Counting the bound states of a well between two plateaus

(a) A particle on the line has H = −d²/dx² + V with V = (1/4) tanh⁴x + 4 tanh²x + tanh x (ħ²/2m = 1). How many levels E₀ < E₁ < … lie below the continuum? Also enclose the highest of them.
(b) As in (a), with V = 2 tanh⁴x + 4 tanh²x + tanh x.

Bounds are rounded outwards (lower ones down, upper ones up). Gaps and percentages come from the rounded numbers as printed.

(a) Put t = tanh x ∈ (−1, 1), so that t′ = 1 − t² and V = t⁴/4 + 4t² + t, which tends to 13/4 on the left and 21/4 on the right. The continuum starts at 13/4, which is also the min–max value of any level that doesn't exist.

The Rosen–Morse potential V₀ = 40t²/9 + 8t/9 has levels eₙ = 40/9 − (5/3 − n)² − (16/81)/(5/3 − n)² while 5/3 − n > 2/3, and a continuum from 32/9. Since
  V − V₀ + 11/36 = t⁴/4 − 4t²/9 + t/9 + 11/36 = (t + 1)²[(1/4)(t − 1)² + 1/18] ≥ 0
min–max gives E₁ ≥ 32/9 − 11/36 = 13/4. So there is at most one level.

Take ψ = φ = e^(−x/3) (sech x)^(5/3), so that ψ′/φ = −5t/3 − 1/3. Averaging over the normalized φ², (n + 10/3)⟨tⁿ⁺¹⟩ = n⟨tⁿ⁻¹⟩ − (2/3)⟨tⁿ⟩, so ⟨t⟩ = −1/5, ⟨t²⟩ = 17/65 and ⟨t⁴⟩ = 167/1235. Then
  kinetic = ⟨25t²/9 + 10t/9 + 1/9⟩ = 85/117 − 2/9 + 1/9 = 8/13
  potential = ⟨t⁴/4 + 4t² + t⟩ = 167/4940 + 68/65 − 1/5 = 4347/4940
and E₀ ≤ 8/13 + 4347/4940 = 7387/4940 < 1.4954. That is below 13/4, so the count is exactly one.

For real W(x), integrating ‖ψ′ + Wψ‖² by parts gives H = A†A + U, with A = d/dx + W and U = V + W′ − W². As A†A ≥ 0, E₀ ≥ inf U, and a number lies under U if the difference can be written with no negative term. With W = at, U = t⁴/4 + (−a² − a + 4)t² + t + a, and inf U is largest near a = 1.35. For W = 4t/3,
  W′ = 4/3 − 4t²/3 and W² = 16t²/9
  U = t⁴/4 + 8t²/9 + t + 4/3
  U − 1 = t⁴/4 + 8t²/9 + t + 1/3 = (3/4)(t + 2/3)² + t⁴/4 + 5t²/36 ≥ 0
so E₀ ≥ 1.

So 1.0000 ≤ E₀ ≤ 1.4954, a gap of 28% of its binding energy (1.76). Numerically (uncertified) E₀ ≈ 1.49452. On the same scale the lower bound misses it by 28%, and the upper by 0.050%.

(b) Put t = tanh x ∈ (−1, 1), so that t′ = 1 − t² and V = 2t⁴ + 4t² + t, which tends to 5 on the left and 7 on the right. The continuum starts at 5, which is also the min–max value of any level that doesn't exist.

The Rosen–Morse potential V₀ = 204t²/25 + 24t/25 has levels eₙ = 204/25 − (12/5 − n)² − (144/625)/(12/5 − n)² while 12/5 − n > 2√3/5, and a continuum from 36/5. Since
  V − V₀ + 11/5 = 2t⁴ − 104t²/25 + t/25 + 11/5 = (t + 1)[(1 − t)[2(t + 1)(1 − t) + 4/25] + 1/25] ≥ 0
min–max gives E₂ ≥ 36/5 − 11/5 = 5. So there are at most two levels.

Take φ = e^(−x/2) sech x and the orthogonal χ = (t + 1/2)φ. Matrix elements are taken as (g, Hh) = ∫(g′h′ + Vgh). Averaging over the normalized φ², (n + 2)⟨tⁿ⁺¹⟩ = n⟨tⁿ⁻¹⟩ − ⟨tⁿ⟩, so ⟨t⟩ = −1/2, ⟨t²⟩ = 1/2, ⟨t³⟩ = −3/8, ⟨t⁴⟩ = 3/8, ⟨t⁵⟩ = −5/16 and ⟨t⁶⟩ = 5/16. Then
  (φ, Hφ) = ⟨2t⁴ + 5t² + 2t + 1/4⟩ = 3/4 + 5/2 − 1 + 1/4 = 5/2
  (φ, Hχ) = ⟨2t⁵ + t⁴ + 6t³ + 5t² + t/4 − 3/8⟩ = −5/8 + 3/8 − 9/4 + 5/2 − 1/8 − 3/8 = −1/2
  (χ, Hχ) = ⟨2t⁶ + 2t⁵ + 17t⁴/2 + 9t³ − 5t/4 + 9/16⟩ = 5/8 − 5/8 + 51/16 − 27/8 + 5/8 + 9/16 = 1
  ‖χ‖² = ⟨t² + t + 1/4⟩ = 1/2 − 1/2 + 1/4 = 1/4
The Ritz values solve (E − 5/2)(E − 4) = 1, so E₀ ≤ 2 and E₁ ≤ 9/2 = 4.5. That is below 5, so the count is exactly two.

The Rosen–Morse potential V₀ = 651t²/100 + 49t/50 has levels eₙ = 651/100 − (21/10 − n)² − (2401/10000)/(21/10 − n)² while 21/10 − n > 7/10, and a continuum from 553/100. Since
  V − V₀ + 13/16 = 2t⁴ − 251t²/100 + t/50 + 13/16 = 2(t² − 5/8)² + (t + 1)(3/100 − t/100) + 1/800 ≥ 0
min–max gives E₁ ≥ 61729/12100 − 13/16 = 207591/48400.

So 4.289 ≤ E₁ ≤ 4.500, a gap of 40% of its binding energy (0.525). Numerically (uncertified) E₁ ≈ 4.4748. On the same scale the lower bound misses it by 35%, and the upper by 4.8%.